Replacing the long-range repulsion in a C₁₁H₁₁ radical with one hexagon by a short-range lower bound

The molecule is C₁₁H₁₁, with the SMILES [CH2]C=Cc1cccc(C=C)c1. Its 11 carbons, numbered in that order, have one π orbital each, and the 11 bonds are 1–2–…–10, 4–11 and 8–11. The Hamiltonian is H = −t Σ hᵢⱼ + U Σ nᵢ↑nᵢ↓ + Σ Vᵢⱼ(nᵢ − 1)(nⱼ − 1), where hᵢⱼ = Σσ (c†ᵢσ cⱼσ + h.c.) hops along a bond. Here t = 2.4 eV and U = 11.26 eV. The geometry is idealized as flat, with bonds of 1.4 Å, regular rings, radial bonds from the rings and 120° angles in the chains; 1–2–3–4, 2–3–4–11 and 11–8–9–10 are trans. The last sum has each pair of atoms once. At r Å apart, Vᵢⱼ is Ohno's form U/√(1 + (Ur/14.4)²) rounded to 0.01 eV, which at the shortest distances gives 7.59 eV at 1.40 Å, 5.25 eV at 2.425 Å and 4.68 eV at 2.80 Å.

E₀ is the lowest energy of this finite Pariser–Parr–Pople model with 11 π electrons. How much of the repulsion can a short-range model keep, while staying below it as an operator?

Bounds are rounded outwards (lower ones down, upper ones up), and the uniform repulsion W is rounded down. Errors come from the printed numbers.

Up to one-body terms the repulsion is ½Σᵢⱼ Vᵢⱼnᵢnⱼ, with Vᵢᵢ = U. Some of its rows are:
atom 1: 11.26, 7.59, 5.25, 3.67, 3.28, 2.51, 2.20, 2.31, 1.95, 1.67, 2.87
atom 2: 7.59, 11.26, 7.59, 5.25, 4.68, 3.28, 2.77, 2.87, 2.31, 1.95, 3.67
atom 3: 5.25, 7.59, 11.26, 7.59, 5.25, 3.67, 3.28, 3.67, 2.87, 2.31, 5.25
atom 4: 3.67, 5.25, 7.59, 11.26, 7.59, 5.25, 4.68, 5.25, 3.67, 2.87, 7.59
atom 5: 3.28, 4.68, 5.25, 7.59, 11.26, 7.59, 5.25, 4.68, 3.28, 2.77, 5.25
atom 6: 2.51, 3.28, 3.67, 5.25, 7.59, 11.26, 7.59, 5.25, 3.67, 3.28, 4.68

Put xᵢ = nᵢ − 1, so that Σxᵢ = 0; all eigenvalues below are on such neutral vectors. If V − W is positive semidefinite on them, dropping ½x·(V − W)x can only lower the energy. This is Onsager's argument, and it leaves the repulsion W and a one-body potential. The simpler model's ground state, tried in the full H, also gives an upper bound. A uniform on-site W can be as large as V's least eigenvalue, 1.737 eV, whose charge pattern is (0.01, −0.11, 0.19, −0.46, 0.35, −0.32, 0.35, −0.46, 0.19, −0.10, 0.36). With W = 1.73 eV, the dropped term's mean in H's numerical ground state is spread over V's eigenvectors as follows.

eigenvalue v | ⟨x²⟩ along it | ½(v − 1.73)⟨x²⟩
1.737 | 0.8360 | 0.003
2.175 | 0.5979 | 0.133
2.845 | 0.5907 | 0.329
2.950 | 0.5426 | 0.331
3.777 | 0.5370 | 0.550
4.824 | 0.3369 | 0.521
6.856 | 0.2269 | 0.582
9.384 | 0.2102 | 0.804
12.810 | 0.0866 | 0.480
19.522 | 0.0549 | 0.488

A small semidefinite program then chooses, for each of three ranges, a W that is positive semidefinite on neutral vectors and makes that mean nearly least, and V − W ⪰ 0 is checked exactly after rounding. The longest-ranged W is not shown. The table has each entry where some W isn't 0.

atom or pair | V | W on-site | W up to one bond
1 | 11.26 | 5.83 | 6.48
2 | 11.26 | 0.72 | 5.62
3 | 11.26 | 3.83 | 4.03
4 | 11.26 | 0.15 | 3.88
5 | 11.26 | 2.63 | 4.45
6 | 11.26 | 1.50 | 5.36
7 | 11.26 | 2.31 | 4.69
8 | 11.26 | 0.13 | 3.61
9 | 11.26 | 2.59 | 5.36
10 | 11.26 | 3.56 | 7.16
11 | 11.26 | 3.63 | 3.81
1–2 | 7.59 | 0 | 2.89
2–3 | 7.59 | 0 | 1.56
3–4 | 7.59 | 0 | 1.37
4–5 | 7.59 | 0 | 1.12
4–11 | 7.59 | 0 | 1.36
5–6 | 7.59 | 0 | 1.81
6–7 | 7.59 | 0 | 1.94
7–8 | 7.59 | 0 | 1.19
8–9 | 7.59 | 0 | 1.17
8–11 | 7.59 | 0 | 1.03
9–10 | 7.59 | 0 | 2.94

Each interacting model's energy is certified by Barta's inequality in Lieb's cone of spin-reflection-positive states, in about 1.1 s. The best determinant found gives −22.370 eV, which is 1.433 eV above the last row's upper bound. Errors are measured from that bound, as shares of this correlation energy.

W | largest eigenvalue of V − W | dropped term's mean in H's state | Σ⟨nᵢ↑nᵢ↓⟩ in the simpler model | E₀ ≥ | E₀ ≤ | lower bound's error
none (Hartree) | 19.52 | 7.698 | 2.68 | −33.137 | −21.908 | 651%
uniform on-site | 17.79 | 4.221 | 2.38 | −28.763 | −22.856 | 346%
on-site | 17.02 | 3.193 | 2.23 | −27.523 | −23.123 | 260%
up to one bond | 11.21 | 1.450 | 2.13 | −25.372 | −23.665 | 109%
up to two bonds | 8.64 | 0.630 | 2.06 | −24.481 | −23.746 | 47%
all of V | 0.00 | 0.000 | 2.01 | −23.804 | −23.803 | –

Cutting V off in the fluctuations x, while keeping the one-body potential, isn't safe. Taking U alone or U and the bonds' Vᵢⱼ as W leaves least eigenvalues of −9.52 and −11.33 eV in V − W, and gives energies of about −13.541 and −30.449 eV, the first of which is above E₀.